Two proposed lower bounds for Gd¹⁷⁺

In atomic units and in the continuum, 47 electrons around a fixed charge 64 have H = Σ (pᵢ²/2 − 64/rᵢ) + Σ 1/rᵢⱼ, with 1081 pairs. E is the lowest energy.
Test these claims.
(a) 1/rᵢⱼ ≥ 1/(rᵢ + rⱼ) ≥ (1/rᵢ + 1/rⱼ)/4 reduces the nuclear charge by 46/4, and filling shells gives E ≥ −52.5²·(2 + 8/4 + 18/9 + 19/16)/2.
(b) Bazley's projection gives a pair a repulsion of at least 1024/35, from ⟨r₁₂⟩ = 35/1024. With 1081 pairs added to the bare shells, E ≥ −2048·(2 + 8/4 + 18/9 + 19/16) + 1081·1024/35.

Final and intermediate bounds are rounded outwards (lower ones down, upper ones up). The gap comes from the printed bounds.

1. A trial state. For this bound, take the filling 1s² 2p⁶ 2s² 3d¹⁰ 3s² 3p⁶ 4f¹⁴ 4s² 4p³, which needn't be the atom's own. Average over determinants and drop exchange. By Newton's theorem each pair repels by at most ⟨1/r⟩ of its later member, so each subshell sees a point charge Z* and can be hydrogenic. Within a nodeless one there is a further factor 1 − C(4n, 2n)/16ⁿ, at most 5/8 for 1s, 0.73 for 2p, 0.78 for 3d and 0.81 for 4f. Some combination of hydrogenic 2p, 3p and 4p is orthogonal to the 2p and 3p already chosen, and serves as 4p with energy at most −Z*²/32; likewise for 2s, 3s, 3p and 4s.
1s²: Z* = 64 − 5/16 = 63.6875, energy −2·63.6875²/2 ≤ −4056
2p⁶: Z* = 64 − 2 − 2.5·0.73 = 60.175, energy −6·60.175²/8 ≤ −2715
2s²: Z* = 64 − 8 − 0.5 = 55.5, energy −2·55.5²/8 ≤ −770
3d¹⁰: Z* = 64 − 10 − 4.5·0.78 = 50.49, energy −10·50.49²/18 ≤ −1416
3s²: Z* = 64 − 20 − 0.5 = 43.5, energy −2·43.5²/18 ≤ −210
3p⁶: Z* = 64 − 22 − 2.5 = 39.5, energy −6·39.5²/18 ≤ −520
4f¹⁴: Z* = 64 − 28 − 6.5·0.81 = 30.735, energy −14·30.735²/32 ≤ −413
4s²: Z* = 64 − 42 − 0.5 = 21.5, energy −2·21.5²/32 ≤ −28
4p³: Z* = 64 − 44 − 1 = 19, energy −3·19²/32 ≤ −33
The sum gives E ≤ −10161.

2. A bound that holds. Without repulsion the levels −2048/n² fill as 2, 8, 18, 19, so E ≥ −2048·(2 + 8/4 + 18/9 + 19/16) = −14720.

3. The claims.
(a) comes to −9906 (rounded down), and is false: the trial state lies at least 255 below it. The second inequality is reversed: at the radii 1/64 and 16/64 its sides are 3.76 and 17.0.
(b) comes to 16906 (rounded down), and is false: the trial state lies at least 27067 below it. The projection only counts pairs with both electrons in 1s, and at most one of the 1081 is there.

Result: −14720 ≤ E ≤ −10161. The gap is 44.9% of the trial state's total binding, 10161.